Classical Heisenberg spins on the square lattice, with J₁, J₂, J₃, J₅ and J₆

The infinite square lattice consists of the integer points (x, y), with metric R² = x² + y². Each site has a classical unit vector S in three dimensions, and H = Σ J Sᵢ·Sⱼ, counting each pair once, with couplings labelled by symmetry class.

class | R² | example | pairs per site
1 | 1 | (0,0) to (1,0) | 2
2 | 2 | (0,0) to (1,1) | 2
3 | 4 | (0,0) to (2,0) | 2
5 | 8 | (0,0) to (2,2) | 2
6 | 9 | (0,0) to (3,0) | 2

Bound the ground-state energy per site, E₀, for (J₁, J₂, J₃, J₅, J₆) = (3, 1, −3, −1, −2), (−6, 1, 6, −6, −2), (10, 5, 1, 1, 2) and (−6, 3, −2, −1, −1).

Decimal bounds are rounded outwards (lower ones down, upper ones up). Gaps come from the printed bounds.

The Luttinger–Tisza method relaxes |S| = 1 on every site to ⟨|S|²⟩ = 1 on average. The energy is then a quadratic form in Fourier modes, so E₀ ≥ min λ(k), where λ is Λ = ½ Σ J e^(ik·r), summed over the separations r. Here k·r = ux + vy.
Λ = J₁(cos u + cos v) + 2J₂ cos u cos v + J₃(cos 2u + cos 2v) + 2J₅ cos 2u cos 2v + J₆(cos 3u + cos 3v)

Symmetric points of the zone give:
k₁ = (0°, 0°): 2J₁ + 2J₂ + 2J₃ + 2J₅ + 2J₆
k₂ = (180°, 0°): 2J₃ + 2J₅ − 2J₂
k₃ = (180°, 180°): 2J₂ + 2J₃ + 2J₅ − 2J₁ − 2J₆

For (3, 1, −3, −1, −2), in terms of each class's mean C = ⟨Sᵢ·Sⱼ⟩, the energy per site is E = 6C₁ + 2C₂ − 6C₃ − 2C₅ − 4C₆ ≥ −20. A squared sum of the spins a, b, c, … of a cluster is never negative, and averaging it over the cluster's symmetry images constrains these means. Brackets give the classes of its pairs. Elaborate squares can do better than simple ones, but are listed only where they match the best bound from λ.
On the square a (0,0), b (1,0), c (0,1), d (1,1) [ab, ac, bd, cd in class 1; ad, bc in 2], ⟨|a + b + c + d|²⟩ = 4 + 8C₁ + 4C₂, so L₁ = 1 + 2C₁ + C₂ ≥ 0.
On the 4-site cluster a (−1,0), b (0,0), c (2,0), d (1,2) [ab in 1; bc in 3; bd, cd in a further class 4, with R² = 5; ad in 5; ac in 6], ⟨|a + b − c − d|²⟩ = 4 + 2C₁ − 2C₃ − 2C₅ − 2C₆, so L₂ = 2 + C₁ − C₃ − C₅ − C₆ ≥ 0.
On the straight row a (−1,0), b (0,0), c (1,0), d (2,0) [ab, bc, cd in 1; ac, bd in 3; ad in 6], ⟨|a + b − c − d|²⟩ = 4 + 2C₁ − 4C₃ − 2C₆, so L₃ = 2 + C₁ − 2C₃ − C₆ ≥ 0. So E + 10 = L₁ + 2L₂ + 2L₃ + (1 + C₂) ≥ 0.
In floating point, λ = −4, −10, −8 at the symmetric points. The least found is −10, at k₂.
Collinear spins at azimuth k·r on the site at r, with k = (180°, 0°), all at polar angle 90° (as whenever none is given), have C = (0, −1, 1, 1, 0) and E = −10. So E₀ = −10. Relative to the size of the upper bound, the gaps were 100% (bonds) and 0 (squares). The lower bound used only ⟨|S|²⟩ = 1, so it holds for every mode. The uniform mode has eigenvalue −4, so at magnetization M, E ≥ −10 + 6M², and a field h ≥ 12, which adds −hM, saturates the spins.

For (−6, 1, 6, −6, −2), E = −12C₁ + 2C₂ + 12C₃ − 12C₅ − 4C₆ ≥ −42.
On the square a (0,−1), b (−1,0), c (1,0), d (0,1) [ab, ac, bd, cd in 2; ad, bc in 3], ⟨|a + b + c + d|²⟩ = 4 + 8C₂ + 4C₃, so L₄ = 1 + 2C₂ + C₃ ≥ 0.
On the sites of L₃, ⟨|a − b + c − d|²⟩ = 4 − 6C₁ + 4C₃ − 2C₆, so L₅ = 2 − 3C₁ + 2C₃ − C₆ ≥ 0. So E + 24 = L₄ + 4L₅ + 3(1 + C₃) + 12(1 − C₅) ≥ 0.
Here λ = −14, −2, 18 at the symmetric points. A numerical search suggests the line k = (q, q). Along it, with t = cos q, λ = −48t⁴ − 16t³ + 74t² − 24, which is least at t = 0. The least found is −24, at k = (90°, 90°).
Coplanar spins with k = (90°, 90°) have C = (0, 0, −1, 1, 0) and E = −24. So E₀ = −24. The gaps were 75% (bonds) and 0 (squares).

For (10, 5, 1, 1, 2), E = 20C₁ + 10C₂ + 2C₃ + 2C₅ + 4C₆ ≥ −38.
On the sites of L₃, ⟨|a + b + c + d|²⟩ = 4 + 6C₁ + 4C₃ + 2C₆, so L₆ = 2 + 3C₁ + 2C₃ + C₆ ≥ 0.
On (0,0), (1,1), (2,2) [ab, bc in 2; ac in 5], L₇ = ⟨|a + b + c|²⟩ = 3 + 4C₂ + 2C₅ ≥ 0.
On the square a (0,0), b (2,0), c (0,2), d (2,2) [ab, ac, bd, cd in 3; ad, bc in 5], ⟨|a − b − c + d|²⟩ = 4 − 8C₃ + 4C₅, so L₈ = 1 − 2C₃ + C₅ ≥ 0. So E + 221/14 = (52/7)L₁ + (12/7)L₆ + (9/14)L₇ + (5/7)L₈ + (16/7)(1 + C₆) ≥ 0.
Here λ = 38, −6, −10 at the symmetric points. A numerical search suggests the line k = (180°, q). Along it, with t = cos q, λ = 8t³ + 6t² − 6t − 14, which is least at t = 0.3090. The least found is −15.0451, at k = (180°, 72°). A grid of N steps along each reciprocal period misses at most B(2π/N)²/8, where B sums bounds on Λ's second derivatives in those phases. With B = 100, the grids N = 8, 64, 8192 (refined only where needed, in interval arithmetic) have the least λ = −14, −15.0404, −15.04508, and so prove E₀ ≥ −21.8, −15.17, −15.0451.
Coplanar spins with k = (180°, 72°) have C = (−0.3455, −0.3090, 0.0955, −0.8090, −0.9045) and E ≤ −15.0450. So −15.0451 ≤ E₀ ≤ −15.0450. The gaps were 153% (bonds), 4.9% (squares) and 0.00066% (Luttinger–Tisza, all from the grid and rounding).

For (−6, 3, −2, −1, −1), E = −12C₁ + 6C₂ − 4C₃ − 2C₅ − 2C₆ ≥ −26.
On the sites of L₁, ⟨|a − b − c + d|²⟩ = 4 − 8C₁ + 4C₂, so L₉ = 1 − 2C₁ + C₂ ≥ 0. So E + 14 = 6L₉ + 4(1 − C₃) + 2(1 − C₅) + 2(1 − C₆) ≥ 0.
Here λ = −14, −12, 14 at the symmetric points. The least found is −14, at k₁.
Collinear spins with k = (0°, 0°) have C = (1, 1, 1, 1, 1) and E = −14. So E₀ = −14. The gaps were 86% (bonds) and 0 (squares).